Sharing the kinetic energy among the terms of the potential −2/√r + 0.25r^(3/2) + r³

In the continuum in three dimensions, H = −∇² + V(r) (ħ = 1, mass ½), with V(r) = −2/√r + 0.25r^(3/2) + r³. Bound the lowest level E for ℓ = 0, ℓ = 4 and ℓ = 6 by splitting H into three one-term problems. Errors, in brackets, are relative to the kinetic energy.

Bounds are rounded outwards (lower ones down, upper ones up), and the scaled levels ε are rounded down. Errors come from the printed numbers.

Give each term a share x of T = −∇². The lowest level of a sum is at least the sum of the lowest levels, which by scaling are 2^(4/3) ε/x^(1/3) for −2/√r, 0.25^(4/7) x^(3/7) ε for 0.25r^(3/2) and x^(3/5) ε for r³. Each ε is the level for coefficients of unit size. It depends on λ, where the centrifugal term is (λ² − ¼)/r². Validated node counts bound ε from below. The best shares make ⟨T⟩ equal in the pieces' own ground states. Next, λ²/r² can have its own shares y, so that a piece's kinetic part is proportional to x(−d²/dr² − 1/(4r²)) + yλ²/r², and its own λ is λ√(y/x). The best y make the pieces agree on ⟨1/r²⟩ too. Moments are uncertified, as is a piece's slack, which is its energy in the true state minus its lowest level. Errors are measured from the middle of the true level's interval.

For ℓ = 0, λ = 0.5, and the true level has 1.43624 < E < 1.43625, ⟨T⟩ ≈ 2.41 and ⟨1/r²⟩ ≈ 3.32. With ε = −0.438042, 2.70809 and 3.45056, equal shares give −1.592 + 0.766 + 1.785, or E ≥ 0.95 (20%), and ⟨T⟩ ≈ 1.59, 0.985 and 3.21. Shares 0.244, 0.0697 and 0.6863 give −1.7664 + 0.3916 + 2.7529, or E ≥ 1.378 (2.4%), with ⟨T⟩ ≈ 2.41, 2.41 and 2.41, and ⟨1/r²⟩ ≈ 4.28, 3.33 and 3.03. With both kinds of share:
term | x | y | own λ | ε | level | ⟨1/r²⟩ | share of slack
−2/√r | 0.17 | 0.376 | 0.74360 | −0.384447 | −1.7487 | 3.37 | 79%
0.25r^(3/2) | 0.07 | 0.0679 | 0.49244 | 2.69596 | 0.3906 | 3.37 | 2%
r³ | 0.76 | 0.5561 | 0.42770 | 3.2628 | 2.7674 | 3.37 | 19%
This sums to E ≥ 1.409 (1.1%), so y removes 53% of the error. The radial function exp(−½(r/b)²) has ⟨H⟩ ≈ 1.5/b² − 2.04553/√b + 0.319614b^(3/2) + 2.25676b³. At b = 0.789 that is 2.40956 − 2.30286 + 0.22400 + 1.10845, so E ≤ 1.4392 (0.12%).

For ℓ = 4, λ = 4.5, and the true level has 14.586236 < E < 14.586237, ⟨T⟩ ≈ 9.66 and ⟨1/r²⟩ ≈ 0.384. With ε = −0.159171, 8.45069 and 15.5358, equal shares give −0.578 + 2.390 + 8.036, or E ≥ 9.84 (49%), and ⟨T⟩ ≈ 0.578, 3.07 and 14.5. Shares 0.0404, 0.0449 and 0.9147 give −1.1689 + 1.0122 + 14.7265, or E ≥ 14.569 (0.18%), with ⟨T⟩ ≈ 9.64, 9.66 and 9.66, and ⟨1/r²⟩ ≈ 0.419, 0.395 and 0.383. With both kinds of share:
term | x | y | own λ | ε | level | ⟨1/r²⟩
−2/√r | 0.015 | 0.046 | 7.8804 | −0.113495 | −1.15963 | 0.385
0.25r^(3/2) | 0.036 | 0.0473 | 5.1581 | 9.31999 | 1.01544 | 0.384
r³ | 0.949 | 0.9067 | 4.3986 | 15.1992 | 14.72924 | 0.384
This sums to E ≥ 14.5850 (0.013%), so y removes 93% of the error. The radial function r⁴ exp(−½(r/b)^2.2) has ⟨H⟩ ≈ 7.0703153/b² − 1.4285524/√b + 0.733189b^(3/2) + 9.4081671b³. At b = 0.856 that is 9.649199 − 1.544043 + 0.580666 + 5.901010, so E ≤ 14.58684 (0.0062%).

For ℓ = 6, λ = 6.5, and the true level has 21.686535 < E < 21.686536, ⟨T⟩ ≈ 13.8 and ⟨1/r²⟩ ≈ 0.280. With ε = −0.127737, 11.0528 and 22.4001, equal shares give −0.46 + 3.13 + 11.59, or E ≥ 14.2 (54%), and ⟨T⟩ ≈ 0.464, 4.02 and 20.9. Shares 0.0262, 0.0385 and 0.9353 give −1.0837 + 1.2394 + 21.5189, or E ≥ 21.674 (0.091%), with ⟨T⟩ ≈ 13.8, 13.8 and 13.8, and ⟨1/r²⟩ ≈ 0.298, 0.285 and 0.279. With both kinds of share:
term | x | y | own λ | ε | level | ⟨1/r²⟩
−2/√r | 0.0091 | 0.0288 | 11.563 | −0.0892671 | −1.077418 | 0.280
0.25r^(3/2) | 0.03 | 0.0401 | 7.5149 | 12.3336 | 1.242777 | 0.280
r³ | 0.9609 | 0.9311 | 6.3984 | 22.0418 | 21.520580 | 0.280
This sums to E ≥ 21.68593 (0.0044%), so y removes 95% of the error. The radial function r⁶ exp(−½(r/b)^2.2) has ⟨H⟩ ≈ 9.892602/b² − 1.32059/√b + 0.910978b^(3/2) + 14.189722b³. At b = 0.847 that is 13.789347 − 1.434915 + 0.710122 + 8.622320, so E ≤ 21.68688 (0.0025%).